Choosing N-representability conditions beyond P, Q and G: the valence electrons of BeC at 3.15 Å

BeC, with its nuclei 3.15 Å apart along z. We keep 6 electrons in 8 delocalized ROHF/cc-pVDZ orbitals of the quintet, named by their main parts, and freeze the other 4. Filled in the mean field: 1 = s(C). Half filled: 2 = s(Be) + σ(Be–C), 3 = px(C), 4 = py(C), 5 = s(Be) − σ(Be–C). Empty: 6 = px(Be), 7 = py(Be), 8 = σ*(Be–C).

H = Σ h_pq E_pq + ½ Σ (pq|rs)(E_pq E_rs − δ_qr E_ps), where E_pq = a_p†a_q + b_p†b_q, and a and b annihilate up and down electrons. Our bounds are for this finite model, defined by these rounded integrals, with h_pq = h_qp, (pq|rs) = (qp|rs) = (rs|pq) and all others zero. Repulsion integrals under 8 were replaced by their mean field. All energies are in millihartree.
h11 = −2600, h22 = −1368, h33 = −2231, h44 = −2231, h55 = −1377, h66 = −1156, h77 = −1156, h88 = −2112, h12 = 50, h15 = −50, h18 = 103, h25 = 224, h28 = 94, h36 = 77, h47 = 77, h58 = −357
(11|11) = 563, (11|22) = 180, (11|33) = 543, (11|44) = 543, (11|55) = 229, (11|66) = 162, (11|77) = 162, (11|88) = 511, (22|22) = 350, (22|33) = 175, (22|44) = 175, (22|55) = 318, (22|66) = 342, (22|77) = 342, (22|88) = 217, (33|33) = 564, (33|44) = 507, (33|55) = 219, (33|66) = 160, (33|77) = 159, (33|88) = 478, (44|44) = 564, (44|55) = 219, (44|66) = 159, (44|77) = 160, (44|88) = 478, (55|55) = 313, (55|66) = 297, (55|77) = 297, (55|88) = 257, (66|66) = 365, (66|77) = 326, (66|88) = 198, (77|77) = 365, (77|88) = 198, (88|88) = 509
(13|13) = 112, (14|14) = 112, (15|15) = 22, (18|18) = 97, (25|25) = 74, (26|26) = 69, (27|27) = 69, (28|28) = 22, (34|34) = 28, (38|38) = 25, (48|48) = 25, (56|56) = 16, (57|57) = 16, (58|58) = 65, (67|67) = 19
(11|12) = −25, (11|15) = 28, (11|18) = −21, (11|25) = −63, (11|28) = −39, (11|36) = −26, (11|47) = −26, (11|58) = 119, (22|12) = 14, (22|15) = −18, (22|18) = −14, (22|25) = 13, (22|28) = 29, (22|58) = −58, (33|12) = −25, (33|15) = 28, (33|18) = −20, (33|25) = −58, (33|28) = −35, (33|36) = −28, (33|47) = −24, (33|58) = 108, (44|12) = −25, (44|15) = 28, (44|18) = −20, (44|25) = −58, (44|28) = −35, (44|36) = −24, (44|47) = −28, (44|58) = 108, (55|12) = 9, (55|15) = −14, (55|18) = −15, (55|28) = 14, (55|58) = −35, (66|12) = 13, (66|15) = −17, (66|18) = −13, (66|25) = 13, (66|28) = 32, (66|36) = 9, (66|58) = −58, (77|12) = 13, (77|15) = −17, (77|18) = −13, (77|25) = 13, (77|28) = 32, (77|47) = 9, (77|58) = −58, (88|12) = −17, (88|15) = 16, (88|18) = −28, (88|25) = −60, (88|28) = −29, (88|36) = −20, (88|47) = −20, (88|58) = 99
(12|15) = −12, (12|18) = −17, (12|28) = 8, (12|58) = −14, (13|23) = −8, (13|35) = 9, (14|24) = −8, (14|45) = 9, (15|18) = 38, (15|28) = −11, (15|58) = 18, (25|28) = −17, (25|58) = −20, (26|68) = 13, (27|78) = 13, (28|58) = −26, (35|38) = 9, (36|58) = −10, (45|48) = 9, (47|58) = −10

How cheaply can we bound the energy E of the lowest quintet to within 5? The variational 2-RDM (two-electron reduced density matrix) lower bound, or bootstrap, is a semidefinite program. Its unknowns are the one- and two-body moments (expectation values), and it minimizes ⟨H⟩ under conditions that the true state meets. The moments that it finds, the minimizer, need not be those of any state. They can be taken real, and averaged over spin rotations and the changes of orbitals' signs that leave H unchanged. For an open shell, averaging over rotations makes the program smaller but the bound weaker. We start with the sum rules ⟨N⟩ = 6, ⟨E_pq N⟩ = 6⟨E_pq⟩ and ⟨S²⟩ = 6, and with ⟨O†O⟩ ≥ 0 for every O that removes two electrons (the P condition), adds two (Q) or moves one (G). At each step we try further conditions, going on to larger ones, up to a limit, if none gains much. We shortlist them by their results, and from that list keep the cheapest that meets the target, or else the cheapest that gains at least nine tenths as much as the best.

For orbital 1, say, α1 = a1†a1, β1 = b1†b1, α1′ = 1 − α1, n1 = E11, q1 = n1 − 1, S1 is its spin, and z1, s1 and d1 project on zero, single and double occupation. A configuration lists the number of electrons in each orbital. The upper bound comes from a truncated configuration-interaction (CI) trial state, here CISD (up to two electrons moved from 21111000), at −7614.04. Its main configurations, with their weights rounded down, are 21111000 79.7%, 12110001 4.4%, 21010101 3.5%, 21100011 3.5%, 12111000 1.7%, 11111001 1.5%. We build several such states with the help of full CI, which is affordable here, and pick one with a small error. Full CI also guides the search, by showing how much is left to gain. Numbers are computed in floating point unless they are called proved. Proved bounds are rounded outwards. Unproved energies and gains can be off by 1 in their last digit, as we round them so that they add up. Working uses the printed numbers, an expectation value given without working uses the unrounded moments, and a 0 may be a small number rounded.

Step 1. P, Q and G give −7650.25, which leaves a gap of 36.21. We show a few of the moments, rounded, in units of 10⁻³. We mostly pick ones that differ a lot from the trial state's, or that a test below depends on.
moment | meaning | trial state | minimizer
q5 | excess electrons in orbital 5 | −114 | −587
s5 | orbital 5 singly occupied | 865 | 336
z1 | s(C) empty | 13 | 123
S1·S3 | spin correlation of s(C) and px(C) | 22 | 68
S1·S4 | spin correlation of s(C) and py(C) | 22 | 68
S1·S6 | spin correlation of s(C) and px(Be) | 0 | 52
E85 | an electron from orbital 5 to σ*(Be–C) | 157 | 310
Against the trial state, the minimizer changes the terms of H that move no electrons by +114.6. Among the others, it saves most on moving an electron from orbital 5 to σ*(Be–C) (−65.3).

Erdahl's T1 condition is ⟨O†O + OO†⟩ ≥ 0 for any sum O of products of three annihilators. The three-body terms cancel. T2 is like T1, but for products of a creator followed by two annihilators. The negative eigenvalues of the whole T1 matrix, over spin orbitals, add up to −615 in those units, with most weight on products of the orbitals 138 (10%), 148 (10%), 167 (9%) and 134 (6%). Those of T2 add up to −3504, led by 1†13 (4%), 1†14 (4%), 1†22 (3%) and 1†16 (3%).

To find the numbered tests, we scan thousands of simple inequalities at the minimizer, and pick a few that it breaks, favouring short ones with a large estimated gain.

(1) X = β1′ + β6 + β7 − α1′ takes integer values, so X(X − 1) ≥ 0.
⟨½X(X − 1)⟩ = ⟨α1′ − α1′β1′ − α1′β6 + β1′β6 − α1′β7 + β1′β7 + β6β7⟩ = 157 − 123 − 71 + 36 − 71 + 36 + 0 = −36, which is impossible. The trial state gives 44.

(2) The spin of py(C) can couple to s(C) only while that holds one electron, and S1·S4 is −¾ in a singlet and ¼ in a triplet. So S1·S4 ≤ ¼ s1.
⟨¼ s1 − S1·S4⟩ = ¼(68) − 68 = −51, which is impossible. The trial state gives 0.3.

(3) W = S1·S2 − 3 S1·S3 vanishes unless s(C) has an unpaired electron. If only orbital 2 has one too, W ≥ −¾, and if only 3 has, W ≥ −¾. If both have, W is −½ in the quartet and ½ ± ½√13 in the doublets. So, rounding down, W ≥ −(11/8) s1.
⟨(11/8) s1 + S1·S2 − 3 S1·S3⟩ = (11/8)(68) + 22 − 3(68) = −88.5, which is impossible. The trial state gives 55.

Braces limit O to some orbitals. Three sets in braces give the orbitals for each of O's three factors. Doublet or quartet limits O to that spin. We can ask that a few orbitals have a positive reduced density matrix, with only the electron numbers and spins that the other orbitals can complete. Its higher moments are new unknowns, shared with any other condition on those orbitals.
A condition's cost is its number of Lagrange multipliers: one for an equation or inequality, and r(r + 1)/2 for each spin block with r rows, which makes 6304 for P, Q and G. Its least eigenvalue is that of its matrix at the current minimizer, in the moments' units, with a row for each distinct product of operators. Its gain is the rise in the bound when we add it and solve again. A density matrix has a row for each allowed state. Higher moments are chosen to make the least eigenvalue as large as possible, even where kept conditions share them.
To search for good orbitals for a type of condition, we estimate the gains of many choices, solve with up to three of the most promising, and list the best. Other candidates may just take the orbitals of a numbered test. In all we solve with 13 conditions, and list 9.
condition | cost | least eigenvalue | gain
(2) alone | 1 | – | 7.47
density matrix of {1,4} | 14 | −26 | 10.15
T1 on {1}{3,4,5,8}{3,4,5,8} | 157 | −30 | 9.34
(1) for every choice of orbitals | 168 | – | 1.03
T2 on {1,2}†{1}{3,4,6,7} | 172 | −59 | 4.82
T1 on {1,3,4,8} | 220 | −20 | 5.48
quartet T2 on {1,2,5,8} | 300 | −21 | 0.25
(3) for every choice of orbitals | 336 | – | 1.83
T2 on {1,3,4} | 423 | −69 | 7.16
We keep the density matrix of {1,4}, and the gap falls to 26.06.

Step 2.
moment | meaning | trial state | minimizer
q5 | excess electrons in orbital 5 | −114 | −504
s5 | orbital 5 singly occupied | 865 | 436
z1 | s(C) empty | 13 | 81
S1·S3 | spin correlation of s(C) and px(C) | 22 | 60
E85 | an electron from orbital 5 to σ*(Be–C) | 157 | 338

The negative eigenvalues of T1 add up to −729, led by 167 (10%), 148 (8%), 134 (8%) and 147 (5%). Those of T2 add up to −3381, led by 1†22 (5%), 2†14 (4%), 2†13 (3%) and 1†13 (3%).

(4) While s(C) holds one electron, the other orbitals have spin 3/2 or 5/2, to make 2 in all. Then S1·S = ½(S² + S1² − (S − S1)²) is 3/2 or −1. So S1·S ≤ (3/2) s1.
⟨S1·S⟩ = ⟨¾ s1 + S1·S2 + S1·S3 + S1·S4 + S1·S5 + S1·S6 + S1·S7 + S1·S8⟩ = ¾(93) + (−15) + 60 + 23 + 14 + 44 + 45 + 40 ≈ 281
⟨(3/2) s1 − S1·S⟩ = (3/2)(93) − 281 = −141.5, which is impossible. The trial state gives 6.9.

(5) The spin of px(C) can couple to s(C) only while that holds one electron. So S1·S3 ≤ ¼ s1.
⟨¼ s1 − S1·S3⟩ = ¼(93) − 60 ≈ −37, which is impossible. The trial state gives 0.3.

We solve with 14 conditions, and list 10.
condition | cost | least eigenvalue | gain
(5) alone | 1 | – | 4.74
(4) alone | 1 | – | 3.18
(4) for every choice of orbitals | 8 | – | 6.76
(5) for every choice of orbitals | 56 | – | 5.34
T1 on {1}{3,4,5,8}{3,4,5,8} | 157 | −30 | 4.53
T1 on {1,4,5,8} | 220 | −34 | 3.11
quartet T2 on {1,2,5,8} | 300 | −7.2 | 0.04
T1 on {1,5}{3,5,8}{3,4,5,8} | 396 | −33 | 4.75
T2 on {1,2,3} | 423 | −58 | 2.28
density matrix of {1,2,5,8} | 437 | −6.8 | 12.12
We keep the density matrix of {1,2,5,8}, and the gap falls to 13.94.

Step 3. The unit is now 10⁻⁴.
moment | meaning | trial state | minimizer
q5 | excess electrons in orbital 5 | −1138 | −2770
s5 | orbital 5 singly occupied | 8647 | 6936
S3·S8 | spin correlation of px(C) and σ*(Be–C) | 274 | 688
E85 | an electron from orbital 5 to σ*(Be–C) | 1571 | 2627
E35E83 | electrons from orbital 5 to px(C) and from px(C) to σ*(Be–C) | −1354 | −2327

The negative eigenvalues of T1 add up to −2283, led by 148 (16%), 138 (11%), 124 (6%) and 134 (6%). Those of T2 add up to −12937, led by 1†14 (3%), 1†13 (2%), 2†14 (2%) and 4†18 (2%).

(6) This tests the amplitude for moving an electron from orbital 5 to σ*(Be–C) with the T1 operators u = a1a3b8, v = a1b3a8, w = a1a3b5 and x = a1b3a5, writing (u,v) for ⟨u†v + vu†⟩.
(u,u) = ⟨α1α3β8 + α1′α3′β8′⟩ = ⟨α1′ − α1′α3 − α1′β8 + α3β8⟩ = 1218 − 422 − 702 + 467 = 561
(v,v) = ⟨α1β3α8 + α1′β3′α8′⟩ = ⟨α1′ − α1′β3 − α1′α8 + β3α8⟩ = 1218 − 818 − 474 + 467 = 393
(w,w) = ⟨α1α3β5 + α1′α3′β5′⟩ = ⟨α1′ − α1′α3 − α1′β5 + α3β5⟩ = 1218 − 422 − 330 + 1194 = 1660
(x,x) = ⟨α1β3α5 + α1′β3′α5′⟩ = ⟨α1′ − α1′β3 − α1′α5 + β3α5⟩ = 1218 − 818 − 287 + 1194 = 1307
(u,v) = ⟨−a3†b8†b3a8⟩ = 458
(u,w) = ⟨−b8†b5α1′ + b8†b5α3⟩ = −292 + 370 = 78
(u,x) = ⟨−a3†b8†b3a5⟩ = 397
(v,w) = ⟨−a8†b3†b5a3⟩ = 397
(v,x) = ⟨−a8†a5α1′ + a8†a5β3⟩ = −142 + 370 = 228
(w,x) = ⟨−a3†b5†b3a5⟩ = 1113
For O = 2u − 2v + w − x, (O,O) = 4(561) + 4(393) + 1660 + 1307 − 8(458) + 4(78) − 4(397) − 4(397) + 4(228) − 2(1113) = −1059, which is impossible. The trial state gives 118.

We solve with 12 conditions, and list 7.
condition | cost | least eigenvalue | gain
(4) for every choice of orbitals | 8 | – | 1.24
T1 on {1}{3}{5,8} | 13 | −122 | 0.80
T2 on {1,5,8}†{4}{3,6} | 99 | −22 | 0.08
T1 on {1,4,5,8} | 220 | −179 | 1.22
quartet T2 on {1,2,3,4} | 300 | 641 | 0.00
T2 on {1,2,3} | 423 | −99 | 0.36
density matrix of {1,2,3,5} | 437 | −9.6 | 3.72
We keep the density matrix of {1,2,3,5}, and the gap falls to 10.22.

Step 4.
moment | meaning | trial state | minimizer
d6 | px(Be) doubly occupied | 1 | 118
q5 | excess electrons in orbital 5 | −1138 | −2771
s5 | orbital 5 singly occupied | 8647 | 6950
S4·S6 | spin correlation of py(C) and px(Be) | 118 | 263
E85 | an electron from orbital 5 to σ*(Be–C) | 1571 | 2636
Against the trial state, the minimizer changes the terms of H that move no electrons by +49.1. Among the others, it saves most on moving an electron from orbital 5 to σ*(Be–C) (−29.9).

The negative eigenvalues of T1 add up to −1138, led by 148 (19%), 138 (14%), 134 (12%) and 124 (9%). Those of T2 add up to −7744, led by 1†14 (3%), 2†14 (3%), 8†48 (2%) and 8†38 (2%).

(7) The spin of py(C) can couple to px(Be) only while that holds one electron. So S4·S6 ≤ ¼ s6.
⟨¼ s6 − S4·S6⟩ = ¼(819) − 263 ≈ −58, which is impossible. The trial state gives 0.

(8) Let T = S6 + S7, the spin of px(Be) and py(Be), and R = S − T. They must couple to spin 2, so T·S = ½(S² + T² − R²) is 0 if T² = 0, and otherwise has these ranges: T² = ¾, −1 to 3/2; T² = 2, −2 to 3. So 2 T² − T·S ≥ 0.
⟨T²⟩ = ⟨¾ s6 + ¾ s7 + 2 S6·S7⟩ = ¾(819) + ¾(759) + 2(0) = 1183.5
⟨T·R⟩ = ⟨S1·S6 + S2·S6 + S3·S6 + S4·S6 + S5·S6 + S6·S8 + S1·S7 + S2·S7 + S3·S7 + S4·S7 + S5·S7 + S7·S8⟩ = 8 + 207 + 4 + 263 + 73 + 182 + 14 + 187 + 246 + 21 + 72 + 168 = 1445
With T·S = T² + T·R, ⟨2 T² − T·S⟩ = ⟨T² − T·R⟩ = 1183.5 − 1445 = −261.5, which is impossible. The trial state gives 0.

T2′ extends T2 by letting each of its two squares add its own single annihilators, on any of the same orbitals, to O.
We solve with 27 conditions, and list 12. From a long list like this one we also drop some at random, but never the best of all.
condition | cost | least eigenvalue | gain
(8) alone | 1 | – | 0.36
(7) alone | 1 | – | 0.09
(4) for every choice of orbitals | 8 | – | 0.82
(8) for every choice of orbitals | 28 | – | 0.56
(7) for every choice of orbitals | 56 | – | 0.17
T2 on {1,4,5} | 423 | −56 | 0.03
density matrix of {1,4,5,8} | 437 | −9.9 | 1.85
T2 on {1,2,4,5,8}†{4}{1,4,5,8} | 750 | −193 | 0.85
T1 on {1,3,4,5,8} | 875 | −116 | 1.53
T1 on {1,2,3,4,5,8} | 2695 | −123 | 1.73
T2′ on {2,4,5,7,8}†{1,4,7}{4,5,8} | 5573 | −170 | 1.10
T1 on {1,2,3,4,5,7,8} | 6958 | −136 | 1.97
We keep the density matrix of {1,4,5,8}, and the gap falls to 8.37.

Step 5.
moment | meaning | trial state | minimizer
q3 | excess electrons in px(C) | −470 | −849
q4 | excess electrons in py(C) | −470 | −743
q5 | excess electrons in orbital 5 | −1138 | −2708
s5 | orbital 5 singly occupied | 8647 | 7020
E85 | an electron from orbital 5 to σ*(Be–C) | 1571 | 2694

The negative eigenvalues of T1 add up to −882, led by 138 (16%), 124 (10%), 134 (8%) and 127 (5%). Those of T2 add up to −7092, led by 6†68 (2%), 4†25 (2%), 4†28 (2%) and 7†37 (2%).

(9) This tests the spins and occupations of s(C), px(C) and py(C) with the T1 operators u = a1a3b4 and v = a1b3a4.
(u,u) = ⟨α1α3β4 + α1′α3′β4′⟩ = ⟨α1′ − α1′α3 − α1′β4 + α3β4⟩ = 1175 − 433 − 767 + 1401 = 1376
(v,v) = ⟨α1β3α4 + α1′β3′α4′⟩ = ⟨α1′ − α1′β3 − α1′α4 + β3α4⟩ = 1175 − 769 − 430 + 1401 = 1377
(u,v) = ⟨−a3†b4†b3a4⟩ = 1401
For O = u − v, (O,O) = 1376 + 1377 − 2(1401) = −49, which is impossible. The trial state gives 0.4.

We solve with 13 conditions, and list 11.
condition | cost | least eigenvalue | gain
(9) with any coefficients | 3 | −24 | 0.14
density matrix of {3,5,6,8} | 437 | −4.3 | 0.84
quartet T2 on {1,2,3,4,5} | 1275 | 556 | 0.00
T1 on {1,2,3,4,5,7,8} | 6958 | −118 | 0.85
T2 on {1,3,5,6,8} | 9150 | −88 | 0.20
all of T1 | 15792 | −120 | 1.11
T2 on {3,4,5,6,7,8} | 27531 | −100 | 0.75
T2′ on {2,3,4,5,6,7,8}†{3,6,7}{1,2,3,4,8} | 28941 | −105 | 0.79
T2′ on {1,2,5,6,7,8} | 30201 | −77 | 1.32
T2 on {2,3,4,5,6,7,8} | 69874 | −113 | 1.07
T2 on {1,2,3,4,5,6,7,8}†{2,3,4,7,8}{2,3,4,5,6,7,8} | 77860 | −128 | 1.06
We keep T2′ on {1,2,5,6,7,8}, and the gap falls to 7.05.

Step 6.
moment | meaning | trial state | minimizer
q5 | excess electrons in orbital 5 | −1138 | −2689
s4 | py(C) singly occupied | 9527 | 9119
s5 | orbital 5 singly occupied | 8647 | 7029
S4·S8 | spin correlation of py(C) and σ*(Be–C) | 274 | 585
E85 | an electron from orbital 5 to σ*(Be–C) | 1571 | 2643

The negative eigenvalues of T1 add up to −957, led by 138 (13%), 124 (9%), 134 (8%) and 144 (5%). Those of T2 add up to −5769, led by 4†26 (2%), 4†25 (2%), 2†14 (2%) and 6†36 (2%).

(10) While py(C) holds one electron, the other orbitals have spin 3/2 or 5/2, to make 2 in all. Then S4·S = ½(S² + S4² − (S − S4)²) is 3/2 or −1. So S4·S ≤ (3/2) s4.
⟨S4·S⟩ = ⟨¾ s4 + S1·S4 + S2·S4 + S3·S4 + S4·S5 + S4·S6 + S4·S7 + S4·S8⟩ = ¾(9119) + 466 + 1936 + 2068 + 1637 + 248 + (−25) + 585 ≈ 13754
⟨(3/2) s4 − S4·S⟩ = (3/2)(9119) − 13754 = −75.5, which is impossible. The trial state gives 19.8. Mixing in 75.5/95.3 ≈ 79% of the trial state would repair it, so alone it can close at most that much of the gap.

We solve with 6 conditions, and list 5.
condition | cost | least eigenvalue | gain
(10) alone | 1 | – | 0.05
(10) for every choice of orbitals | 8 | – | 0.13
density matrix of {3,4,6,7} | 437 | −3.6 | 0.61
all of T1 | 15792 | −109 | 0.95
quartet T2 | 25200 | 183 | 0.00
We keep all of T1, and the gap falls to 6.10.

Step 7.
moment | meaning | trial state | minimizer
q2 | excess electrons in orbital 2 | 570 | 1302
q4 | excess electrons in py(C) | −470 | −854
q5 | excess electrons in orbital 5 | −1138 | −2640
s5 | orbital 5 singly occupied | 8647 | 7076
E85 | an electron from orbital 5 to σ*(Be–C) | 1571 | 2616
Against the trial state, the minimizer changes the terms of H that move no electrons by +44.1. Among the others, it saves most on moving an electron from orbital 5 to σ*(Be–C) (−27.7).

The negative eigenvalues of T2 add up to −2737, led by 4†26 (4%), 4†25 (3%), 6†36 (3%) and 7†47 (2%).

(11) This tests the amplitude for moving an electron from orbital 2 to orbital 5 with the T2 operators u = a4†a2a6, v = b4†b2a6, w = a4†a5a6 and x = b4†b5a6.
(u,u) = ⟨α2α4′α6 + α2′α4α6′⟩ = ⟨α4 − α2α4 + α2α6 − α4α6⟩ = 1243
(v,v) = ⟨β2β4′α6 + β2′β4α6′⟩ = ⟨β4 − β2β4 + β2α6 − β4α6⟩ = 1265
(w,w) = ⟨α4′α5α6 + α4α5′α6′⟩ = ⟨α4 − α4α5 − α4α6 + α5α6⟩ = 1988
(x,x) = ⟨β4′β5α6 + β4β5′α6′⟩ = ⟨β4 − β4β5 − β4α6 + β5α6⟩ = 2105
(u,v) = ⟨a2†b4†b2a4⟩ = −1276
(u,w) = ⟨−a5†a2α4 + a5†a2α6⟩ = −43
(u,x) = ⟨a4†b5†b4a2⟩ = −129
(v,w) = ⟨a5†b4†b2a4⟩ = −129
(v,x) = ⟨−b5†b2β4 + b5†b2α6⟩ = −37
(w,x) = ⟨a4†b5†b4a5⟩ = −1101
For O = 6u + 6v + w + x, (O,O) = 36(1243) + 36(1265) + 1988 + 2105 + 72(−1276) + 12(−43) + 12(−129) + 12(−129) + 12(−37) + 2(−1101) = −3749, which is impossible. The trial state gives 2079. So alone it can close at most 3749/5828 ≈ 64% of the gap.

We solve with 5 conditions, and list 4.
condition | cost | least eigenvalue | gain
(11) alone | 1 | – | 0.08
T2 on {4}†{6}{2,5} | 13 | −51 | 0.08
density matrix of {3,4,6,7} | 437 | −2.4 | 0.48
T2 on {2,3,4,6,7,8}†{1,2,3,4,5,6}{2,3,4,5,7,8} | 68862 | −62 | 0.44
We keep the density matrix of {3,4,6,7}, and the gap falls to 5.62.

Step 8.
moment | meaning | trial state | minimizer
q5 | excess electrons in orbital 5 | −1138 | −2569
s5 | orbital 5 singly occupied | 8647 | 7155
S2·S7 | spin correlation of orbital 2 and py(Be) | 118 | 226
S3·S7 | spin correlation of px(C) and py(Be) | 118 | 229
E85 | an electron from orbital 5 to σ*(Be–C) | 1571 | 2592

The negative eigenvalues of T2 add up to −1734, led by 4†25 (5%), 2†14 (4%), 4†26 (4%) and 4†27 (3%).

(12) While py(Be) holds one electron, the other orbitals have spin 3/2 or 5/2, to make 2 in all. Then S7·S = ½(S² + S7² − (S − S7)²) is 3/2 or −1. So S7·S ≤ (3/2) s7.
⟨S7·S⟩ = ⟨¾ s7 + S1·S7 + S2·S7 + S3·S7 + S4·S7 + S5·S7 + S6·S7 + S7·S8⟩ = ¾(923) + 20 + 226 + 229 + 0 + 77 + 0 + 174 ≈ 1418
⟨(3/2) s7 − S7·S⟩ = (3/2)(923) − 1418 = −33.5, which is impossible. The trial state gives 0.

We solve with 6 conditions, and list 5.
condition | cost | least eigenvalue | gain
(12) alone | 1 | – | 0.03
(12) for every choice of orbitals | 8 | – | 0.07
density matrix of {2,4,5,6} | 437 | −2.1 | 0.30
T2 on {2,3,4,6,7,8}†{1,2,3,4,5,6}{2,3,4,5,7,8} | 68862 | −45 | 0.14
T2 on {1,2,4,5,6,7,8} | 69874 | −81 | 0.28
We keep the density matrix of {2,4,5,6}, and the gap falls to 5.32.

We stop here, at our limit of eight steps.

These eight additions cost 48192, and fall short of the target. Leaving out each addition in turn would lose 0.00, 0.77, 2.64, 0.68, 0.92, 0.82, 0.39 and 0.30. For comparison, P, Q and G would leave 23.22 with all of T1 at a cost of 15792, or 15.74 with all of T2′ at a cost of 164856.

For the member of the multiplet with Sz = S, which S₊ annihilates, instead of the average over rotations, P, Q and G alone would cost 18200 and leave an energy gap of 3.27.

For the conditions that we kept, the Lagrange multipliers write H as a constant plus terms with nonnegative expectation values (a sum-of-squares certificate, too long to print). Rounding them and the trial state, checking in exact arithmetic and rounding the result outwards proves −7619.36 ≤ E ≤ −7614.03.
Evaluating the certificate in the trial state shows where the remaining gap is, rounded so as to add up: 1.28 in P, 1.14 in Q, 0.83 in G, 0.15 in the density matrix of {1,2,5,8}, 0.13 in the density matrix of {1,2,3,5}, 0.13 in the density matrix of {1,4,5,8}, 1.07 in T2′ on {1,2,5,6,7,8}, 0.32 in all of T1, 0.01 in the density matrix of {3,4,6,7} and 0.26 in the density matrix of {2,4,5,6}. The other condition has under 0.01. Full CI gives −7617.21, so 3.17 of the gap is the trial state's own error.